The Neumann gap of a polyomino of 19 squares

· · · A · · ·
· · B C D · ·
· · · E F G ·
H · I J K L M
N O P · Q · R
· S · · · · ·

With ∂ψ/∂n = 0 on the boundary of these 19 unit squares, the continuum −∇² has λ₁ = 0. Bound λ₂. Refine the bounds with high-order elements.

Bounds are rounded outwards (lower ones down, upper ones up). Widths come from the printed bounds.

Let m be the mean of ψ on a square. Over adjacent pairs, Σ(m − m′)² ≤ ∫|∇ψ|², and the variance within the squares is at most ∫|∇ψ|²/π². Adding the variances between and within them gives 1/λ₂ ≤ 1/a + 1/π², where a is the gap of the squares' graph Laplacian.

Dropping DF, FK and GL leaves a tree. Join every pair of squares by its path. By Cauchy–Schwarz, 19/a is at most the largest total length of the paths through one link.

link | smaller side | sizes | each side's summed distances to it | total length
EJ | ABCDEFG | 7, 12 | 10, 31 | 7×12 + 12×10 + 7×31 = 421
IJ | HINOPS | 6, 13 | 13, 29 | 6×13 + 13×13 + 6×29 = 421
IP | HNOPS | 5, 14 | 8, 42 | 5×14 + 14×8 + 5×42 = 392
JK | KLMQR | 5, 14 | 7, 36 | 5×14 + 14×7 + 5×36 = 348
OP | HNOS | 4, 15 | 4, 56 | 4×15 + 15×4 + 4×56 = 344
CE | ABCD | 4, 15 | 3, 46 | 4×15 + 15×3 + 4×46 = 289
KL | LMR | 3, 16 | 3, 51 | 3×16 + 16×3 + 3×51 = 249
NO | HN | 2, 17 | 1, 72 | 2×17 + 17×1 + 2×72 = 195
LM | MR | 2, 17 | 1, 67 | 2×17 + 17×1 + 2×67 = 185
EF | FG | 2, 17 | 1, 50 | 2×17 + 17×1 + 2×50 = 151
HN | H | 1, 18 | 0, 89 | 18 + 89 = 107
MR | R | 1, 18 | 0, 84 | 18 + 84 = 102
OS | S | 1, 18 | 0, 74 | 18 + 74 = 92
FG | G | 1, 18 | 0, 67 | 18 + 67 = 85
AC | A | 1, 18 | 0, 63 | 18 + 63 = 81
BC | B | 1, 18 | 0, 63 | 18 + 63 = 81
CD | D | 1, 18 | 0, 63 | 18 + 63 = 81
KQ | Q | 1, 18 | 0, 56 | 18 + 56 = 74

So a ≥ 19/421 and λ₂ ≥ 0.0449. The full Laplacian has the diagonal (1, 1, 4, 2, 3, 4, 2, 1, 2, 3, 4, 3, 2, 2, 3, 2, 1, 1, 1). With 0.0751 taken off it, the pivots are 0.925, 0.925, 1.76, 1.36, 2.12, 2.24, 1.48, 0.925, 1.92, 1.67, 2.19, 1.24, 1.12, 0.844, 1.74, 0.413, −0.823, 0.665, 0.00022. Only Q's is negative, so a > 0.0751 and λ₂ ≥ 0.0745. From above, try a bilinear ψ with these corner values:

  ·   ·   ·  −9  −9   ·   ·   ·
  ·   ·  −8  −9  −8  −8   ·   ·
  ·   ·  −8  −7  −7  −8  −9   ·
 24  24   6   0  −5  −8 −10 −12
 23  22  12   6  −5  −8 −11 −12
 23  20  16  12  −7  −6 −12 −12
  ·  19  20   ·   ·   ·   ·   ·

Summed from A to S, ∫|∇ψ|² = (4 + 10 + 16 + 4 + 184 + 34 + 16 + 16 + 432 + 474 + 54 + 40 + 16 + 34 + 336 + 304 + 22 + 4 + 52)/6 = 342, ∫ψ² = (2758 + 2308 + 2170 + 2164 + 898 + 1780 + 2764 + 19468 + 1512 + 264 + 1548 + 3100 + 4564 + 17440 + 11184 + 4912 + 1528 + 4972 + 12676)/36 = 5445/2 and ∫ψ = 0. Without its mean, ψ gives λ₂ ≤ 0.126. On triangles of diameter h, Crouzeix–Raviart elements with Liu's correction, and conforming linear ones, give these lower and upper bounds:

h | edges | lower | upper | width/upper | time
1 | 131 | 0.089 | 0.128 | 30% | 10 ms
1/2 | 490 | 0.098 | 0.114 | 14% | 20 ms
1/4 | 1892 | 0.1026 | 0.1088 | 5.7% | 40 ms
1/8 | 7432 | 0.1043 | 0.1068 | 2.3% | 0.4 s (also bounding λ₃ to λ₆)

The finest mesh also proves λ₃ ≥ ρ = 0.295. For a normalized trial state u of energy Λ < ρ and a field σ with div σ = −Λu and σ·n = 0 on the walls, let η² = ∫|σ − ∇u|². Lehmann–Goerisch gives 1/λ₂ ≤ 1/Λ + ρη²/(Λ²(ρ − Λ)).

degree | triangles | η² | lower | upper Λ | width/upper | time
2 | 76 | 0.0050 | 0.1016 | 0.1090 | 6.8% | 10 ms
3 | 412, graded | 6.0×10⁻⁵ | 0.105499 | 0.105593 | 0.089% | 50 ms
4 | 748, graded | 1.7×10⁻⁶ | 0.1055477 | 0.1055504 | 0.0026% | 0.2 s